Casimir bounds for a Heisenberg magnet in a field on an infinite diamond chain

Site i has spin sᵢ and spin vector Sᵢ (ħ = 1). H is the sum of h over all shifts of the site numbers by multiples of 3. Enclose the ground-state energy per cell, e₀, for
  (a) h = 3S₁·S₂ + 3S₁·S₃ + S₂·S₃ + 2S₂·S₄ + 2S₃·S₄ − 10(S₁ᶻ + S₂ᶻ + S₃ᶻ), with all spins 1
  (b) h = S₁·S₂ + S₁·S₃ + S₂·S₃ + S₂·S₄ + S₃·S₄ − 8(S₁ᶻ + S₂ᶻ + S₃ᶻ), with spin 3/2 on site 1; 2 on sites 2 and 3

Bounds are rounded outwards (lower ones down, upper ones up). Percentages come from the rounded numbers as printed.

(a) Giving each term its own lowest eigenvalue, e₀ ≥ −52. Larger blocks can do better, and the addition of angular momenta solves some of them. Translates of a term count as the same term.

Two groups of sites whose spins add up to p and q have, at total spin S, a scalar product of at least [S(S+1) − p(p+1) − q(q+1)]/2. When a block's field μ equals one of its allowed values of S, S(S+1)/2 − μS is least there. Allowing single bonds to take shares of the field, write h as the sum of the left sides in
  (3/2)(−S₂·S₃) ≥ −3/2
  2[S₄·S₂ − (S₂ + S₄)ᶻ] ≥ 2[(2 − 2·2)/2 − 1] = −4
  2[S₄·S₃ − (S₃ + S₄)ᶻ] ≥ −4
  3[S₁·S₂ − (S₁ + S₂)ᶻ] ≥ 3[(2 − 2·2)/2 − 1] = −6
  3[S₁·S₃ − (S₁ + S₃)ᶻ] ≥ −6
  (5/2)[S₂·S₃ − 2(S₂ + S₃)ᶻ] ≥ (5/2)[(6 − 2·2)/2 − 4] = −15/2
The shared terms add up: −3/2 + 5/2 = 1 for S₂·S₃; −2 − 2 − 3 − 3 = −10 for S₁ᶻ; −2 − 3 − (5/2)·2 = −10 for S₂ᶻ, S₃ᶻ. So e₀ ≥ −29.

Allowing stars (a site with some of its neighbours), write h as the sum of the left sides in
  S₁·S₂ − (S₁ + S₂)ᶻ ≥ (2 − 2·2)/2 − 1 = −2
  S₁·S₃ − (S₁ + S₃)ᶻ ≥ −2
  S₂·S₃ − (S₂ + S₃)ᶻ ≥ −2
  2[S₄·(S₂ + S₅) − 2(S₂ + S₄ + S₅)ᶻ] ≥ 2[(6 − 2 − 6)/2 − 4] = −10
  2[S₄·(S₃ + S₆) − 2(S₃ + S₄ + S₆)ᶻ] ≥ −10
Here 1 + 2 = 3 for S₁·S₂, S₁·S₃; −1 − 1 − 2·2 − 2·2 = −10 for S₁ᶻ; −1 − 1 − 2·4 = −10 for S₂ᶻ, S₃ᶻ. So e₀ ≥ −26.

Over all pairs of a group with total spin S, Σ Sᵢ·Sⱼ = [S(S+1) − Σ sᵢ(sᵢ+1)]/2. Allowing fully connected groups, write h as the sum of the left sides in
  2[S₄·(S₂ + S₅) − 2(S₂ + S₄ + S₅)ᶻ] ≥ −10
  2[S₄·(S₃ + S₆) − 2(S₃ + S₄ + S₆)ᶻ] ≥ −10
  S₁·S₂ + S₁·S₃ + S₂·S₃ − 2(S₁ + S₂ + S₃)ᶻ ≥ (6 − 3·2)/2 − 4 = −4
Here 2 + 1 = 3 for S₁·S₂, S₁·S₃; −2·2 − 2·2 − 1·2 = −10 for S₁ᶻ; −2·4 − 1·2 = −10 for S₂ᶻ, S₃ᶻ. So e₀ ≥ −24. Allowing bipartite blocks (two groups with every bond between them) gains nothing.

For an upper bound, take the state, repeated every six sites, with
  S₂ + S₃ + S₅ + S₆ (spin 4) and S₁ + S₄ (spin 2) coupled to spin 4 up, with scalar product −3 and ⟨S₁ᶻ⟩ = ⟨S₄ᶻ⟩ = 3/10, ⟨S₂ᶻ⟩ = ⟨S₃ᶻ⟩ = ⟨S₅ᶻ⟩ = ⟨S₆ᶻ⟩ = 17/20
In a group of sites at its largest spin p, Sᵢ acts as sᵢ/p times the group's spin, and an inner bond gives sᵢsⱼ. The moments follow from a rule: if spins p and q are coupled to total spin S with Sᶻ = S, the first has the mean z component [S(S+1) + p(p+1) − q(q+1)]/(2S + 2). A bond between separate factors of the state gives ⟨Sᵢᶻ⟩⟨Sⱼᶻ⟩. Two cells give e₀ ≤ [3·(−3/8) + 3·(−3/8) + 1 + 2·(−3/8) + 2·(−3/8) + 3·(−3/8) + 3·(−3/8) + 1 + 2·(17/20)·(3/10) + 2·(17/20)·(3/10) − 10·4]/2 = −21.49.

Hence −24 ≤ e₀ ≤ −21.49, a gap of 12% of the trial energy's depth below the spectrum's mean (at 0). A ring of 6 sites gives −22.803 (uncertified).

(b) Term by term, e₀ ≥ −68.

Allowing single bonds to take shares of the field, write h as the sum of the left sides in
  S₄·S₂ − (5/2)(S₂ + S₄)ᶻ ≥ (35/4 − 15/4 − 6)/2 − 25/4 = −27/4
  S₄·S₃ − (5/2)(S₃ + S₄)ᶻ ≥ −27/4
  S₁·S₂ − (3/2)(S₁ + S₂)ᶻ ≥ (15/4 − 15/4 − 6)/2 − 9/4 = −21/4
  S₁·S₃ − (3/2)(S₁ + S₃)ᶻ ≥ −21/4
  S₂·S₃ − 4(S₂ + S₃)ᶻ ≥ (20 − 2·6)/2 − 16 = −12
Here −1·(5/2) − 1·(5/2) − 1·(3/2) − 1·(3/2) = −8 for S₁ᶻ; −1·(5/2) − 1·(3/2) − 1·4 = −8 for S₂ᶻ, S₃ᶻ. So e₀ ≥ −36.

Allowing stars, write h as the sum of the left sides in
  (3/7)[S₄·S₂ − (5/2)(S₂ + S₄)ᶻ] ≥ (3/7)[(35/4 − 15/4 − 6)/2 − 25/4] = −81/28
  (3/7)[S₄·S₃ − (3/2)(S₃ + S₄)ᶻ] ≥ (3/7)[(15/4 − 15/4 − 6)/2 − 9/4] = −9/4
  (4/7)[S₁·S₂ − (3/2)(S₁ + S₂)ᶻ] ≥ (4/7)[(15/4 − 15/4 − 6)/2 − 9/4] = −3
  (3/7)[S₁·S₂ − (5/2)(S₁ + S₂)ᶻ] ≥ −81/28
  (1/7)[S₁·S₃ − (3/2)(S₁ + S₃)ᶻ] ≥ (1/7)[(15/4 − 15/4 − 6)/2 − 9/4] = −3/4
  (6/7)[S₁·S₃ − (5/2)(S₁ + S₃)ᶻ] ≥ (6/7)[(35/4 − 15/4 − 6)/2 − 25/4] = −81/14
  S₂·S₃ − 3(S₂ + S₃)ᶻ ≥ (12 − 2·6)/2 − 9 = −9
  (4/7)[S₄·(S₂ + S₃) − (7/2)(S₂ + S₃ + S₄)ᶻ] ≥ (4/7)[(63/4 − 15/4 − 20)/2 − 49/4] = −65/7
Here 3/7 + 4/7 = 1 for S₂·S₄, S₃·S₄; −(3/7)·(5/2) − (3/7)·(3/2) − (4/7)·(3/2) − (3/7)·(5/2) − (1/7)·(3/2) − (6/7)·(5/2) − (4/7)·(7/2) = −8 for S₁ᶻ; −(3/7)·(5/2) − (4/7)·(3/2) − (3/7)·(5/2) − 1·3 − (4/7)·(7/2) = −8 for S₂ᶻ; −(3/7)·(3/2) − (1/7)·(3/2) − (6/7)·(5/2) − 1·3 − (4/7)·(7/2) = −8 for S₃ᶻ; 4/7 + 3/7 = 1 for S₁·S₂; 1/7 + 6/7 = 1 for S₁·S₃. So e₀ ≥ −251/7 ≥ −35.8572.

Allowing fully connected groups, write h as the sum of the left sides in
  (1/3)[S₄·(S₂ + S₆) − (7/2)(S₂ + S₄ + S₆)ᶻ] ≥ (1/3)[(63/4 − 15/4 − 20)/2 − 49/4] = −65/12
  (1/3)[S₄·(S₃ + S₅) − (7/2)(S₃ + S₄ + S₅)ᶻ] ≥ −65/12
  (1/3)[S₁·(S₂ + S₃) − (9/2)(S₁ + S₂ + S₃)ᶻ] ≥ (1/3)[(99/4 − 15/4 − 20)/2 − 81/4] = −79/12
  (1/3)[S₁·S₂ + S₁·S₃ + S₂·S₃ − (7/2)(S₁ + S₂ + S₃)ᶻ] ≥ (1/3)[(63/4 − 15/4 − 2·6)/2 − 49/4] = −49/12
  (2/3)[S₂·S₃ + S₂·S₄ + S₃·S₄ − (9/2)(S₂ + S₃ + S₄)ᶻ] ≥ (2/3)[(99/4 − 2·6 − 15/4)/2 − 81/4] = −21/2
Here 1/3 + 2/3 = 1 for S₂·S₄, S₃·S₄, S₂·S₃; 1/3 + 1/3 + 1/3 = 1 for S₁·S₃, S₁·S₂; −(1/3)·(7/2) − (1/3)·(7/2) − (1/3)·(9/2) − (1/3)·(7/2) − (2/3)·(9/2) = −8 for S₁ᶻ, S₂ᶻ, S₃ᶻ. So e₀ ≥ −32. Allowing bipartite blocks gains nothing.

For an upper bound, take coherent spins in a plane that contains the field, with sites 1 to 3 at 300°, 30°, 30° from the field in every cell. Each bond gives its coupling times sᵢsⱼ times a cosine, and each site its field term with sᵢ times a cosine. Leaving out any zeros, ⟨h⟩ = 4 − 12·(1/2) − 16·(√3/2) − 16·(√3/2) = −2 − 16√3 ≤ −29.7128.

Hence −32 ≤ e₀ ≤ −29.7128, a gap of 7.7% of the trial energy's depth below the spectrum's mean (at 0).